Local energies of the spin-½ Ising AB₂ chain with a field along x

Each cell n ∈ ℤ has spins aₙ, bₙ and cₙ of length ½ (ħ = 1), and

H = Σₙ [−aᶻₙbᶻₙ − aᶻₙcᶻₙ − bᶻₙaᶻₙ₊₁ − cᶻₙaᶻₙ₊₁ − 0.75 (aˣₙ + bˣₙ + cˣₙ)].

Bound the ground-state energy per cell, e, by Barta's inequality with Jastrow functions.

Bounds are rounded outwards (lower ones down, upper ones and ⟨H⟩ up), but a fraction's decimal after ≈ is rounded to the nearest. Gaps come from the printed bounds.

No off-diagonal element in the z basis is positive. The ground state is then nonnegative, so for any ψ > 0, e is an average of the local energy Hψ/ψ per cell over configurations, and at least its minimum. A pattern lists the sites in the order a₁, b₁, c₁, a₂, … and repeats.

For ψ = 1 the local energy is −2.125 on ↑↑↑, −1.125 on ↑↑↓, −0.125 on ↑↓↓ and −1.625 on ↑↑↑↑↑↓, and a search of all patterns finds nothing lower than −2.125.

For ψ = Πₙ u^(2 (aᶻₙbᶻₙ + bᶻₙcᶻₙ + cᶻₙaᶻₙ₊₁)), lowering aᶻₙ multiplies ψ by u^(−2cᶻₙ₋₁ − 2bᶻₙ); lowering bᶻₙ, by u^(−2aᶻₙ − 2cᶻₙ); lowering cᶻₙ, by u^(−2bᶻₙ − 2aᶻₙ₊₁) (with the values before the move).

pattern | local energy | at u = 5/4
↑↑↑ | −1 − 1.125u⁻² | −1.7200
↑↑↓ | −0.75 − 0.375u² | −1.3359
↑↓↓ | 0.25 − 0.375u² | −0.3359
↑↑↑↑↑↓ | −0.875 − 0.5625u⁻² − 0.1875u² | −1.5280
↑↓↑↓↑↓ | −1.125u² | −1.7578

Each piece of the local energy depends on at most three consecutive spins, so a configuration is a path through overlapping words, and the lowest is a cycle. The table shows a few, including the lowest from a search of them all, the pattern ↑↓↑↓↑↓, so e ≥ −225/128 ≈ −1.7578.

For ψ = Πₙ u^(2 (aᶻₙbᶻₙ + aᶻₙcᶻₙ + bᶻₙaᶻₙ₊₁ + cᶻₙaᶻₙ₊₁)) v^(2 (bᶻₙcᶻₙ + cᶻₙbᶻₙ₊₁)), lowering aᶻₙ multiplies ψ by u^(−2bᶻₙ₋₁ − 2cᶻₙ₋₁ − 2bᶻₙ − 2cᶻₙ); lowering bᶻₙ, by u^(−2aᶻₙ − 2aᶻₙ₊₁) v^(−2cᶻₙ₋₁ − 2cᶻₙ); lowering cᶻₙ, by u^(−2aᶻₙ − 2aᶻₙ₊₁) v^(−2bᶻₙ − 2bᶻₙ₊₁).

pattern | local energy | at u = 4/3, v = 10/9
↑↑↑ | −1 − 0.375u⁻⁴ − 0.75u⁻²v⁻² | −1.4604
↑↑↓ | −0.375 − 0.375(u⁻²v² + u²v²) | −1.4585
↑↓↓ | 1 − 0.75u²v⁻² − 0.375u⁴ | −1.2652
↑↑↑↑↑↓ | −0.5 − 0.1875(u⁻²v⁻² + u²v²) − 0.75u⁻² | −1.4188

With words of five spins, the search finds no cycle below the pattern ↑↑↑, so e ≥ −1.4604.

A matrix-product state of bond dimension 32 gives e ≤ −1.349. Each row below optimizes one factor for every product of z components of its type and of even degree. Distances count places in the order above. The factors printed above were simplified, so a row of the same type can do better. A gap is the distance to −1.349 as a fraction of |e| ≈ 1.349.

products | factors | e ≥ | gap | some lowest patterns | ⟨H⟩ in ψ | time
pairs, distance ≤ 1 | 3 | −1.732 | 28% | ↑↑↑, ↓↓↓, ↑↓↑↓↑↓ | −1.202 | 0.01 s
pairs, distance ≤ 2 | 6 | −1.448 | 7.3% | ↑↑↑, ↑↑↓, ↓↑↑ | −1.315 | 0.01 s
pairs, distance ≤ 3 | 9 | −1.415 | 4.9% | ↑↑↑, ↓↓↓, ↑↓↑↓↑↓ | −1.321 | 0.03 s
pairs, distance ≤ 4 | 12 | −1.405 | 4.2% | ↑↑↑, ↓↓↓, ↑↑↑↑↑↓ | −1.326 | 0.06 s
pairs, distance ≤ 5 | 15 | −1.401 | 3.9% | ↑↑↑, ↓↓↓, ↑↑↑↑↑↓ | −1.324 | 0.2 s
pairs, distance ≤ 6 | 18 | −1.398 | 3.6% | ↑↑↑, ↓↓↓, ↑↑↑↑↑↓ | not computed | 0.4 s
degree ≤ 4, distance ≤ 3 | 12 | −1.402 | 3.9% | ↑↑↑, ↑↑↓, ↑↓↑ | −1.326 | 0.04 s
degree ≤ 4, distance ≤ 4 | 24 | −1.381 | 2.4% | ↑↑↑, ↓↓↓, ↑↑↑↓↓↓ | −1.333 | 0.3 s

So local energies and that state give −1.381 ≤ e ≤ −1.349. The lower bound comes from the optimized factors of the row “degree ≤ 4, distance ≤ 4”, by a separate certificate that is not printed. For comparison, locally translation-invariant density matrices on seven spins give e ≥ −1.363 (0.2 s), a gap of 0.014, which is 2.3 times narrower than the 0.032 of local energies. Altogether, with those density matrices, −1.363 ≤ e ≤ −1.349.